Ground-state positivity for an Ising model with transverse fields on some sites on an open chain of four sites

Each site has a spin ½ with Pauli matrices X, Y, Z, and a string is a product of these. Without a trial state, bound ⟨O⟩ from below in every ground state, for
  (a) H = 2Z₁Z₂ + Z₂Z₃ + 2Z₃Z₄ − 3X₁ − 3X₂ − X₄
    O = X₁
  (b) H = −Z₁Z₂ − Z₂Z₃ − Z₃Z₄ − 3X₁ − 2X₂ − 2X₃
    O = Z₁Z₂
  (c) H = 3Z₁Z₂ + 3Z₂Z₃ + 3Z₃Z₄ − 2X₁ − 4X₂ − 2X₄
    O = X₂
  (d) H = −3Z₁Z₂ − 3Z₂Z₃ − 3Z₃Z₄ − 2X₂ − 4X₃ − X₄
    O = Z₁Z₂

Lower bounds are rounded down. Percentages come from the rounded numbers as printed.

(a) No operator A can lower a ground state's energy E₀, so ⟨A†[H, A]⟩ = ⟨A†(H − E₀)A⟩ ≥ 0. Write Re for the Hermitian part. Squares have nonnegative means in any state. Take
  A₁ = 9Z₁ − 7iY₁
    [H, A₁] = −28X₁Z₂ + 54iY₁ − 42Z₁
    Re(A₁†[H, A₁]) = −756 − 196Z₁Z₂ + 780X₁
  A₂ = 4X₁ + 6Z₁Z₂ − 7iY₁Z₂
    A₂†A₂ = 101 + 56Z₁Z₂ − 84X₁
Let W = 2Re(A₁†[H, A₁]) + 7A₂†A₂, and compare it with O term by term:
operator | coefficient in W | in 972·O
X₁ | 2·780 + 7·(−84) = 972 | 972
Z₁Z₂ | 2·(−196) + 7·56 = 0 | 0
1 | 2·(−756) + 7·101 = −805 | 0
So 972·O = W + 805. As ⟨W⟩ ≥ 0, ⟨O⟩ ≥ 805/972 ≥ 0.8281.

Numerically (uncertified) the least mean is 0.936, of which the bound proves 88%.

(b) Take
  A₁ = 6X₁ + iY₁Z₂
    [H, A₁] = −12iY₁Z₂ − 2X₁ + 6Z₁Z₂ − 4Y₁Y₂
    Re(A₁†[H, A₁]) = −24 + 74Z₁Z₂ + 6X₁ + 4X₂
Let W = 13Re(A₁†[H, A₁]):
operator | in W | in 962·O
Z₁Z₂ | 13·74 = 962 | 962
X₁ | 13·6 = 78 | 0
X₂ | 13·4 = 52 | 0
1 | 13·(−24) = −312 | 0
So 962·O = W + 312 − 78X₁ − 52X₂. As ⟨W⟩ ≥ 0 and no string's mean exceeds 1 in size, ⟨O⟩ ≥ (312 − 78 − 52)/962 = 7/37 ≥ 0.1891.

Numerically the least mean is 0.203, of which the bound proves 93%.

(c) A commutator with H has mean 0 in any eigenstate. Take
  A₁ = 7Z₂ − 4iY₂
    [H, A₁] = −24Z₁X₂ − 24X₂Z₃ + 56iY₂ − 32Z₂
    Re(A₁†[H, A₁]) = −448 − 96Z₁Z₂ − 96Z₂Z₃ + 520X₂
  A₂ = 8 + 6Z₁Z₂ + 3Z₂Z₃ − 6iZ₁Y₂
    A₂†A₂ = 145 + 96Z₁Z₂ + 48Z₂Z₃ + 36Z₁Z₃ − 72X₂ − 36Z₁X₂Z₃
  i[H, Y₂Z₃]/2 = 3Z₁X₂Z₃ + 3X₂ + 4Z₂Z₃, whose mean is 0
Let W = Re(A₁†[H, A₁]) + A₂†A₂ + 12(i[H, Y₂Z₃]/2):
operator | in W | in 484·O
X₂ | 520 − 72 + 12·3 = 484 | 484
Z₁Z₂ | −96 + 96 = 0 | 0
Z₂Z₃ | −96 + 48 + 12·4 = 0 | 0
Z₁Z₃ | 36 | 0
Z₁X₂Z₃ | −36 + 12·3 = 0 | 0
1 | −448 + 145 = −303 | 0
So 484·O = W + 303 − 36Z₁Z₃. Thus ⟨O⟩ ≥ (303 − 36)/484 = 267/484 ≥ 0.5516.

Numerically the least mean is 0.644, of which the bound proves 86%.

(d) Take
  A₁ = 9Y₁ − 7iX₁Z₂
    [H, A₁] = 54iX₁Z₂ − 42Y₁ + 28X₁Y₂
    Re(A₁†[H, A₁]) = −756 + 780Z₁Z₂ + 196X₂
  A₂ = 6 − 7Z₁Z₂ + 4iZ₁Y₂
    A₂†A₂ = 101 − 84Z₁Z₂ − 56X₂
Let W = 2Re(A₁†[H, A₁]) + 7A₂†A₂:
operator | in W | in 972·O
Z₁Z₂ | 2·780 + 7·(−84) = 972 | 972
X₂ | 2·196 + 7·(−56) = 0 | 0
1 | 2·(−756) + 7·101 = −805 | 0
So 972·O = W + 805. Thus ⟨O⟩ ≥ 805/972 ≥ 0.8281.

Numerically the least mean is 0.917, of which the bound proves 90%.